Contact wells on a ring

A particle on a ring of length 5 has H = −d²/dx² − Σgᵢδ(x − xᵢ) (ħ²/2m = 1), with g = (3, 1/2, 3/2) at the points 0, 2, 4. Enclose the lowest energy E₀.

Bounds are rounded outwards (lower ones down, upper ones up). Gaps and percentages come from the rounded numbers as printed.

At fixed values v on the wells, the least ∫(ψ′² + κ²ψ²) is κv·Mv. A stretch of length L adds coth κL to M's diagonal at both ends and −1/sinh κL between them. So E₀ ≥ −κ² exactly when κM − diag g ≥ 0, and as no off-diagonal entry is positive it is enough that κ(Mv)ᵢ ≥ gᵢvᵢ for one positive v. Rational e^κ makes M rational.

κ = ln 7 gives (coth, 1/sinh) = (25/24, 7/24) for L = 1 and (1201/1200, 49/1200) for L = 2. With v = (1, 1, 1),
  (171/100) ln 7 ≥ 3, as (Mv)₁ = 817/400 − 49/1200 − 7/24 = 171/100
  (48/25) ln 7 ≥ 1/2, as (Mv)₂ = −49/1200 + 1201/600 − 49/1200 = 48/25
  (171/100) ln 7 ≥ 3/2, as (Mv)₃ = −7/24 − 49/1200 + 817/400 = 171/100
so E₀ ≥ −ln²7 > −3.79.

κ = ln 5 gives (coth, 1/sinh) = (13/12, 5/12) for L = 1 and (313/312, 25/312) for L = 2. With v = (5, 1, 2),
  (495/52) ln 5 ≥ 15, as (Mv)₁ = 1085/104 − 25/312 − 5/6 = 495/52
  (451/312) ln 5 ≥ 1/2, as (Mv)₂ = −125/312 + 313/156 − 25/156 = 451/312
  (209/104) ln 5 ≥ 3, as (Mv)₃ = −25/12 − 25/312 + 217/52 = 209/104
so E₀ ≥ −ln²5 > −2.60.

κ = ln(9/2) gives (coth, 1/sinh) = (85/77, 36/77) for L = 1 and (6577/6545, 648/6545) for L = 2. Then v = (2, 0, 1) has Mv = (24544/6545, −1944/6545, 7682/6545), and κv·Mv = (49088/6545 + 7682/6545) ln(9/2) < 12 + 3/2 = Σgv². So E₀ ≤ −ln²(9/2) < −2.26.

So −2.60 ≤ E₀ ≤ −2.26, a gap of 14% of |E₀|. Numerically (uncertified) E₀ ≈ −2.446. On the same scale the lower bounds −3.79 and −2.60 miss it by 55% and 6.3%, and the upper by 7.6%.